A moment bootstrap for the spinless t–V model on a chain with pentagons and five sites per cell at n = 1/2

Spinless fermions move on an infinite one-dimensional lattice with sites A, B, C, D and E in each cell. Each cell's bonds, with the far end's cell offset in brackets, are of four types:
  α: A–B
  β: A–E, B–D, A–D(1), B–E(1)
  γ: C–D, C–E
  δ: C–C(1)
Coordination numbers are 3 for A, B, D and E, and 4 for C.

  H = Σ_bonds [−t T_ij + V q_i q_j],

with T_ij = c†_i c_j + h.c. and q_i = n_i − ½. Here t = 1 and V = −0.5. There are n = 1/2 fermions per site, or 5/2 per cell, and e is the ground-state energy per site. Which families of operators raise the lower bound on e most?

Bounds on e are rounded outwards (lower ones down, upper ones up), and a tiny safety margin can shift even round values. Gaps and percentages come from the rounded bounds.

For any operators O_a, the matrix ⟨O_a† O_b⟩ is positive semidefinite. The expectation values (moments) of a ground state averaged over the symmetries of H obey this. So the least energy of all symmetric moments that do, and that have the given density, is a lower bound, which a sum of squares certifies. Sites are named by position, so B1 is site B of cell 1. The equations of motion
  [c(A0), H] = −[c(B0) + c(E0) + c(D1)] − 0.5 [q(B0) + q(E0) + q(D1)] c(A0),
  [c(C1), H] = −[c(C0) + c(D1) + c(E1) + c(C2)] − 0.5 [q(C0) + q(D1) + q(E1) + q(C2)] c(C1),
  [c(D1), H] = −[c(A0) + c(B1) + c(C1)] − 0.5 [q(A0) + q(B1) + q(C1)] c(D1)
suggest which O to try.

Positive density matrices on single bonds, kept throughout, give e ≥ −1.40001. At that optimum the amplitudes g = ⟨c†_i c_j⟩ around site C have Σg² = 4 × 0.500² ≈ 1.000, above Pauli's limit ⟨n⟩(1 − ⟨n⟩) = 0.500 × 0.500 ≈ 0.250. Operators are taken from windows: those of radius 0 to 5, counted in bonds, around the sites A0 E0 hold 2, 6, 13, 19, 26 and 35 sites. Taking as O every c_i and c†_i in the largest window gives −0.78215. With windows of radius 0, 1, 2, 3 and 5 this bound is −1.40001, −0.96820, −0.79346, −0.78537 and −0.78215.

Upper bounds come from trial states. Uncorrelated sites, filled at random, have energy 0. A Hartree–Fock state with about equal densities on equivalent sites gives e ≤ −0.72555. Matrix-product states of bond dimension 16 and 40 give e ≤ −0.71634 and −0.72614. A gap is the distance from a lower bound to −0.72614, relative to the energy 0.72614 gained over the uncorrelated sites.

Each round now tries every remaining family and keeps the best. One-site operators fill the window of radius 4, and the others that of radius 3, which has 26 bonds. Here a pair i, j is a bond; l is two bonds from i. Adjoints are included. The 6-site ρ is the density matrix of the sites A0 B0 C0 D0 E0 C1. A ground state also has ⟨[H, O]⟩ = 0, which is tried for number-conserving O of low degree whose equation needs no new moments. Trials above a size limit were skipped. Each entry is the rise of the rounded lower bound, in percent of the distance 0.05601 from −0.78215 to the upper bound, and 0 stands for anything under 0.05.
family | new moments at first | round 1 | round 2 | round 3 | round 4
{n_i, c†_i c_j} | 251 | 3.6 | 1.2 | 0.3 | 0.3
c_i c_j | 63 | 0 | 0 | 0 | 0
q_i c_j | 422 | 62.0 | kept | kept | kept
q_i q_j | 67 | 0 | 0 | 0 | 0
c†_i c_l | 501 | 0 | 0 | 0.1 | 0
c_i c_l | 277 | 0 | 0 | 0 | 0
q_i c_l | 1330 | 0 | not tried | not tried | not tried
6-site ρ | 246 | 14.7 | 2.5 | kept | kept
⟨[H, O]⟩ = 0 | 0 | no equations | 0.3 | 0.4 | kept
Most of what 6-site ρ offered in round 1 is also supplied by q_i c_j.

In the ladder each row adds to those above it. The last columns are some uncertified means at one optimum. Sums and limits use their unrounded values.
added | moments | largest matrix | seconds for this solve alone | lower bound | gap | T_ij on α | T_ij on β | q_i q_j on β | T_ij on γ | T_ij on δ | Σg² | Pauli's limit
bonds only | 11 | 2 | <0.1 | −1.40001 | 93% | 1.000 | 1.000 | −0.250 | 1.000 | 1.000 | 1.000 | 0.250
c_i | 66 | 35 | <0.1 | −0.78215 | 7.7% | 0.481 | 0.527 | −0.013 | 0.417 | 0.459 | 0.192 | 0.250
q_i c_j | 488 | 87 | 0.5 | −0.74744 | 2.9% | 0.491 | 0.511 | −0.029 | 0.428 | 0.432 | 0.185 | 0.249
6-site ρ | 691 | 87 | 0.6 | −0.74604 | 2.7% | 0.484 | 0.516 | −0.035 | 0.420 | 0.441 | 0.186 | 0.250
⟨[H, O]⟩ = 0 | 691 | 87 | 1 | −0.74580 | 2.7% | 0.480 | 0.518 | −0.036 | 0.418 | 0.439 | 0.184 | 0.249
{n_i, c†_i c_j} | 904 | 87 | 1 | −0.74562 | 2.7% | 0.480 | 0.518 | −0.036 | 0.418 | 0.440 | 0.184 | 0.249

From the bound −0.74562 after round 4, leaving out c_i costs 0.09660; q_i c_j costs 0.02713; 6-site ρ costs 0.00092; ⟨[H, O]⟩ = 0 costs 0.00024; {n_i, c†_i c_j} costs 0.00018.

The gap 0.01948 of the best bound splits among the terms of H by the difference of their uncertified means:
term | coefficient per site | mean in the bound | in the best trial state | part of the gap
T_ij on α bonds | −0.2 | 0.48009 | 0.49671 | −0.0033
q_i q_j on α bonds | −0.1 | −0.02715 | −0.05118 | 0.0024
T_ij on β bonds | −0.8 | 0.51804 | 0.50918 | 0.0071
q_i q_j on β bonds | −0.4 | −0.03558 | −0.05419 | 0.0074
T_ij on γ bonds | −0.4 | 0.41766 | 0.43069 | −0.0052
q_i q_j on γ bonds | −0.2 | −0.00764 | −0.03507 | 0.0055
T_ij on δ bonds | −0.2 | 0.44044 | 0.42266 | 0.0036
q_i q_j on δ bonds | −0.1 | −0.01509 | −0.03536 | 0.0020

Result: −0.74562 ≤ e ≤ −0.72614, a gap of 2.7%.